The scattering length of the potential 1/(1 + r⁸) in the s wave, bounded by its Born series

In the continuum in three dimensions, H = −∇² + g v(r) (ħ = 1, mass ½), with v(r) = 1/(1 + r⁸). At zero energy and ℓ = 0 the radial function R approaches 1 − a/r. How tightly do N Born terms confine a at g = 6 and g = −2.1, and what changes with ℓ = 1?

Bounds are rounded outwards (lower ones down, upper ones up), as is the limit on the eigenvalues x, but coefficients in formulas go to the nearest. Percentages, except shares of μ, come from the printed numbers.

In the Born series a = m₀g − m₁g² + m₂g³ − …, each order inserts v and the zero-energy Green function 1/max(r, s) once more. Piecewise Taylor polynomials enclose these nested integrals in 2.0 s:

m₀ = ∫ r² v dr ≈ 0.4250544
m₁ ≈ 0.1772624, m₂ ≈ 0.07659996, m₃ ≈ 0.03319977, m₄ ≈ 0.01439407, m₅ ≈ 0.006240924, m₆ ≈ 0.002705928

These are moments of a positive measure μ on the eigenvalues x of the Birman–Schwinger kernel K = √v (−∇²)⁻¹ √v, and a = ∫ g dμ/(1 + gx). Here Tr K ≈ 0.55536 and Tr K² ≈ 0.19144, which exceeds each x², so 0 < x < 1/2.2. For g > −2.2, Jensen's inequality for dμ shows that 0.425054g/(1 + 0.417035g) is below a for repulsion and above it for attraction. For x dμ it gives a ≤ 0.425054g − 0.177262g²/(1 + 0.432128g). For (1 − 2.2x)dμ, whose mean is (m₁ − 2.2m₂)/(m₀ − 2.2m₁) ≈ 0.249235, it gives a ≥ 0.0776588g/(1 + 0.249235g) + 0.347396g/(1 + 5g/11). With m₀m₂ − m₁² ≈ 0.0011372, m₀m₃ − m₁m₂ ≈ 0.00053342 and m₁m₃ − m₂² ≈ 0.000017517, the two-point Gauss rule sharpens the first formula to (0.425054g + 0.0221147g²)/(1 + 0.469063g + 0.0154032g²). Decimals are shown rounded, while these formulas, the Born sums and the bounds use unrounded ones. The tables use such rules for N moments, fixing nodes at the ends of the range as needed (Radau, Lobatto), and gaps are relative to a as found by direct integration.

At g = 6 the series diverges, its radius being below m₀/m₁ ≈ 2.398:
N | Born sum | lower | upper | gap
1 | 2.550 | 0.684 | 2.56 | 245%
2 | −3.831 | 0.728 | 0.839 | 14%
3 | 12.71 | 0.745 | 0.7742 | 3.8%
4 | −30.31 | 0.76597 | 0.7714 | 0.71%
5 | 81.62 | 0.76610 | 0.766430 | 0.043%
6 | −209.6 | 0.7663958 | 0.766420 | 0.0032%
Direct integration (uncertified) gives 0.7663970, so the upper bound has 92% of the slack at N = 4.

At g = −2.1 the sector has no bound state, since 2.1 < 2.2:
N | Born sum | lower | upper | gap
1 | −0.8926 | −19.7 | −0.89 | 196%
2 | −1.674 | −18.10 | −7.18 | 114%
3 | −2.384 | −16.40 | −9.34 | 74%
4 | −3.029 | −12.50 | −9.5913 | 30%
5 | −3.617 | −9.75 | −9.59856 | 1.6%
6 | −4.153 | −9.6034 | −9.5987877 | 0.048%
7 | −4.640 | −9.598859 | −9.598791043 | 0.00071%
Direct integration (uncertified) gives −9.598791096, so the four-term sum misses by 68% and the Gauss rule by 0.078%.

With ℓ = 1, R approaches r − a/r²:
m₀ = ∫ r⁴ v dr/3 ≈ 0.1416848
m₁ ≈ 0.01045692, m₂ ≈ 0.001018240, m₃ ≈ 0.0001029918
Now Tr K ≈ 0.18512 and Tr K² ≈ 0.011609, so 0 < x < 1/9.2. For g > −9.2, 0.0583321g/(1 + 0.0239464g) + 0.0833527g/(1 + 5g/46) ≤ a ≤ 0.141685g − 0.0104569g²/(1 + 0.0973748g). At g = 6 that is 0.6087 ≤ a ≤ 0.6125, around the integrated 0.61076, a gap of 0.62% instead of 3.8%. The Gauss rule (0.141685g + 0.00554750g²)/(1 + 0.112958g + 0.00115010g²) gives a ≥ 0.61066. Numerically, the largest x is 1/9.775 instead of 1/2.306, and its share of μ 68% instead of 96%.